Stability against breakup of an exciton on a neutral donor with hole mass 1 and electron masses 10 and 3 in a plane

Four point charges move in a continuous plane, with H = Σ pᵢ²/2mᵢ + Σᵢ<ⱼ qᵢqⱼ/rᵢⱼ and ħ = 1. Particles 1 to 4 have charges +1, −1, −1, +1 and masses ∞, 10, 3, 1. E is the bottom of the spectrum. Labels such as 12 name groups of particles. Is there a bound state, and by how much?

All bounds are rounded outwards (lower ones down, upper ones up). Percentages come from the printed numbers and, except the first trial function's, are rounded down.

By the HVZ theorem the continuum starts at the lowest breakup into two fragments. A trial energy proves binding only against lower bounds on those. A fragment with no attraction counts as 0, and a pair with attraction −g/r and ν = 1/mᵢ + 1/mⱼ has −2g²/ν. Triples are bounded below by a verified local energy (Barta) or by their pairs. Upper bounds come from Gaussians or from their own breakups. Rounded outwards:
12: g = 1, ν = 0.1, energy −20
13: g = 1, ν = 1/3, energy −6
24: g = 1, ν = 1.1, energy [−1.818182, −1.818181]
34: g = 1, ν = 4/3, energy −1.5
123: [−20.034720, −20.000000], not shown to be below its pair 12
124: [−20.031680, −20.000000], not shown to be below its pair 12
134: [−6.015280, −6.000000], not shown to be below its pair 13
234: [−1.993120, −1.975724], at least 8.6% below its pair 24

The breakups are:
fragments | their charges | energy
12 + 34 | 0, 0 | −21.5
124 + 3 | +1, −1 | [−20.031680, −20.000000]
123 + 4 | −1, +1 | [−20.034720, −20.000000]
13 + 24 | 0, 0 | [−7.818182, −7.818181]
134 + 2 | +1, −1 | [−6.015280, −6.000000]
234 + 1 | −1, +1 | [−1.993120, −1.975724]
14 + 23 | +2, −2 | 0
The lowest is 12 + 34.

A first trial function is exp(−Σ aᵢⱼrᵢⱼ²), with a₁₂ = 160, a₁₃ = 0.095, a₂₄ = 0.013, a₃₄ = 0.87 and the rest zero. Its kinetic energy is Σaν ≈ (160 × 0.1 + 0.095 × 1/3 + 0.013 × 1.1 + 0.87 × 4/3) ≈ 17.21. Each ⟨1/r⟩ is √(2π/Ω), where Ω is the pair's resistance in a network of conductances aᵢⱼ: Ω₁₂ = 0.006250, Ω₁₃ = 9.276, Ω₁₄ = 10.14, Ω₂₃ = 9.281, Ω₂₄ = 10.14, Ω₃₄ = 1.135. The potential energy is −31.71 − 0.8230 + 0.7872 + 0.8228 − 0.7872 − 2.353 ≈ −34.06. The total, about −16.85, is 22% short of −21.500000.

Sums of such Gaussians, with every aᵢⱼ locally optimized as a random search adds terms, under a growing cap on their widths, give in ball arithmetic the upper bounds U. Margins are relative, and rounded down.
Gaussians | U | margin below −21.500000 | seconds
1 | −16.8789 | −21.5% | 0.1
3 | −20.9040 | −2.78% | 0.3
8 | −21.4180 | −0.382% | 0.8
20 | −21.495110 | −0.0228% | 1.9
60 | −21.499646 | −0.00165% | 3.9
200 | −21.499920 | −3.73×10⁻⁴% | 13

The best U stays 8.0×10⁻⁵ above the fragments' upper bound, with ⟨r₂₄⟩ = 34 in the last trial state. So no binding is found, though these bounds don't exclude it. A separate splitting of H into triples gives E ≥ −21.741, so the binding energy is at most 0.241.